Consistent marginals for a spin-½ Heisenberg strip with three sites, two squares and four pentagons per cell

Each cell n ∈ ℤ has spins aₙ, bₙ and cₙ of length ½ (ħ = 1), and

H = Σₙ [aₙ·cₙ + aₙ·aₙ₊₁ + aₙ·bₙ₊₁ + bₙ·bₙ₊₁ + bₙ·cₙ₊₁ + cₙ·aₙ₊₂].

Bound the ground-state energy per cell, e, by requiring a cluster's density matrix to look translation invariant.

Gaps and percentages come from the printed, rounded numbers, unless stated otherwise.

On the consecutive sites c₁, a₂, b₂, c₂, a₃, b₃, c₃ (written c₁…c₃), sharing each term equally among its copies gives

K = (1/2) (a₂·c₂ + a₃·c₃) + a₂·a₃ + a₂·b₃ + b₂·b₃ + b₂·c₃ + c₁·a₃,

whose translates add up to H. The sectors of K begin at −2.546 for total spin ½ (14 multiplets), −1.966 for 3/2 (14), −0.522 for 5/2 (6) and 1.5 for 7/2 (1). So e ≥ −2.546 (bounds are verified and rounded outwards). Averaged over translations, the true state has the same reduced density matrix (marginal) on c₁…c₂ and c₂…c₃, and minimizing ⟨K⟩ under that condition raises the bound to −2.395. To see what matters, each row below requires one more operator to have the same mean on all its copies in the cluster. Each was picked for its gain and simplicity, from up to 13 tried at that step.

operator | copies' means in the previous optimal density matrix | e ≥ | part of the full gain so far | lost if only this row is dropped (from unrounded values)
bₙ·cₙ | −0.11, 0.18 | −2.476 | 46% | 38%
cₙ·bₙ₊₁ | −0.06, 0.17 | −2.443 | 68% | 45%
cₙ·aₙ₊₁ | 0.19, 0.04 | −2.397 | 99% | 30%

The multipliers of these conditions add terms that cancel between translates. Rounded, they give the certificate

K′ = 0.5 a₂·c₂ + 0.5 a₃·c₃ + a₂·a₃ + a₂·b₃ + b₂·b₃ + b₂·c₃ + c₁·a₃ − 0.5 b₂·c₂ + 0.5 b₃·c₃ − 0.5 c₁·b₂ + 0.5 c₂·b₃ + 0.5 c₁·a₂ − 0.5 c₂·a₃.

The sectors of K′ begin at −2.40304 for total spin ½, −1.952 for 3/2, −0.702 for 5/2 and 1.5 for 7/2. So e ≥ −2.404. The last row's −2.397 uses the multipliers before rounding, and the full −2.395 uses all the conditions, in separate certificates.

Matrix-product states of bond dimension χ give e ≤ −1.246 (χ = 2), −1.482 (χ = 4), −1.656 (χ = 8), −1.719 (χ = 16) and −1.754 (χ = 32). The best product state found has −1.250, so the correlation energy is about 0.504. The table's three lower bounds impose no condition, equal means for the terms of H, and equal marginals. The gap from the third to −1.754 is given relative to the correlation energy.

best cluster tried of each length | states | no condition | terms of H | marginals | gap | time
c₁…c₃ | 128 | −2.546 | −2.489 | −2.395 | 127% | 0.05 s
a₁…b₃ | 256 | −2.656 | −2.509 | −2.388 | 126% | 0.1 s
c₁…b₄ | 512 | −2.440 | −2.127 | −2.034 | 56% | 0.09 s
b₁…b₄ | 1024 | −2.173 | −2.043 | −1.937 | 36% | 0.2 s
c₁…a₅ | 2048 | −2.062 | −1.960 | −1.894 | 28% | 0.9 s
b₁…a₅ | 4096 | −2.047 | −1.953 | −1.883 | 26% | 7 s

Hence −1.883 ≤ e ≤ −1.754. The lower bound comes from the marginals on b₁…a₅, by a separate certificate that is not printed. On b₁…a₅, operators outside H close 35% of the gap left at −1.953.

uncertified mean (a selection) | optimum on 7 spins | on 12 | trial state
aₙ·cₙ | −0.013 | −0.219 | −0.248
aₙ·aₙ₊₁ | −0.149 | −0.279 | −0.287
aₙ·bₙ₊₁ | −0.696 | −0.276 | −0.191
bₙ·bₙ₊₁ | −0.148 | −0.328 | −0.316
bₙ·cₙ₊₁ | −0.696 | −0.349 | −0.343
cₙ·aₙ₊₂ | −0.693 | −0.430 | −0.370
bₙ·cₙ | 0.115 | 0.104 | 0.114
cₙ·bₙ₊₁ | 0.008 | −0.010 | −0.019

The optimum has entropy 1.00 bits on c₁…c₃ but 3.72 on c₁…c₂, a drop that no translation-invariant state can have. On b₁…a₅ the drop is 1.0 bits.